Particular solutions in a convex heptagon

The vertices are A(0, 0), B(5, 1), C(7, 3), D(4, 6), E(2, 6), F(1, 5) and G(0, 1), anticlockwise. Enclose the lowest eigenvalues of the continuum −∇² with hard walls.

Bounds are rounded outwards (lower ones down, upper ones up), and the relative error ε is rounded up.

In polar coordinates about a corner, with θ = 0 on the next side and continuous across the polygon, write [ν] = J_ν(0.853r) sin νθ. If ν is a multiple of 180°/angle, this vanishes on both adjacent sides. The sum u of the terms below solves −∇²u = 0.853²u exactly, and is fitted to be small on the walls. Every fit starts from an accurate finite-element estimate of the level.

corner | angle | terms | r, θ at (3, 3) | value there
A | 78.69° | −2.46[2.287] | 4.243, 33.7° | −1.1077
B | 146.31° | 1.66[1.230] − 0.74[2.461] − 1.88[3.691] | 2.828, 90.0° | 1.0762
C | 90° | −2.49[2] + 0.05[4] | 4.000, 45.0° | −1.1667
D | 135° | 1.54[4/3] − 0.84[8/3] − 0.77[4] | 3.162, 71.6° | 0.9002
E | 135° | 1.56[4/3] + 0.82[8/3] | 3.162, 63.4° | 0.8391
F | 149.04° | 1.34[1.208] + 0.64[2.416] − 2.04[3.623] | 2.828, 59.0° | 0.9285
G | 165.96° | 0.92[1.085] + 1.23[2.169] − 0.64[3.254] | 3.606, 123.7° | −0.4681

side | u at its midpoint, corner by corner | proved bound on its size along the side
AB | −0.3477 + 0.0482 − 0.0075 − 0.3455 + 0.6561 = 0.0036 | 0.0060
BC | −0.0234 + 0.2128 − 0.4886 + 0.4821 − 0.1871 = −0.0042 | 0.0050
CD | 0.3699 − 0.0552 + 0.0049 − 0.0523 − 0.2681 = −0.0008 | 0.0029
DE | 0.1527 + 0.3520 − 0.1947 + 0.0846 − 0.3913 = 0.0033 | 0.0042
EF | −0.2934 + 0.3173 + 0.0296 + 0.0974 − 0.1472 = 0.0037 | 0.0040
FG | −0.3594 − 0.2386 + 0.3248 − 0.2543 + 0.5318 = 0.0043 | 0.014
GA | −0.18594 + 0.55209 − 0.34383 + 0.02205 − 0.04441 = −0.00004 | 0.0049

On the disc of radius 2.35 about (3, 3), the angular mean of u is 1.002 J₀(0.853r), whose square integrates to 1.002²π×2.35²(J₀² + J₁²), with J₀ = 0.221 and J₁ = 0.576 at the rim. So ‖u‖ ≥ 2.57. Then ε = (wall maximum)√area/‖u‖ ≤ 0.014√27.5/2.57 ≤ 0.029, and Moler–Payne puts a level between 0.853²/(1 ± ε), in [0.707, 0.750]. It is λ₁, since finite elements prove λ₂ ≥ 1.67. Longer sums, with the wavenumber refitted, give:

terms | relative error ε | lower | upper | time
24 | 0.0023 | 0.7262 | 0.7297 | 0.3 s
32 | 5.6×10⁻⁵ | 0.727916 | 0.727998 | 0.4 s
40 | 2.3×10⁻⁵ | 0.727939 | 0.727974 | 0.5 s
48 | 5.2×10⁻⁶ | 0.7279529 | 0.7279605 | 0.6 s

With one corner left out and all 40 terms placed at the others, ε is 0.023 without B (ν = 1.230), 0.015 without D (ν = 4/3), 0.014 without F (ν = 1.208), 0.0086 without E (ν = 4/3), 0.0031 without G (ν = 1.085), 0.00019 without A (ν = 2.287) and 4.1×10⁻⁵ without C (ν = 2).

Higher levels are enclosed in the same way, and numbered by finite-element bounds on their neighbours.

level | the one before ≤ | the next ≥ | ε, 48 terms | enclosure
2 | 0.728 | 1.85 | 3.8×10⁻⁵ | 1.69445 to 1.69458
3 | 1.70 | 2.95 | 2.1×10⁻⁵ | 1.876751 to 1.876831
4 | 1.88 | 3.22 | 7.5×10⁻⁵ | 3.00313 to 3.00359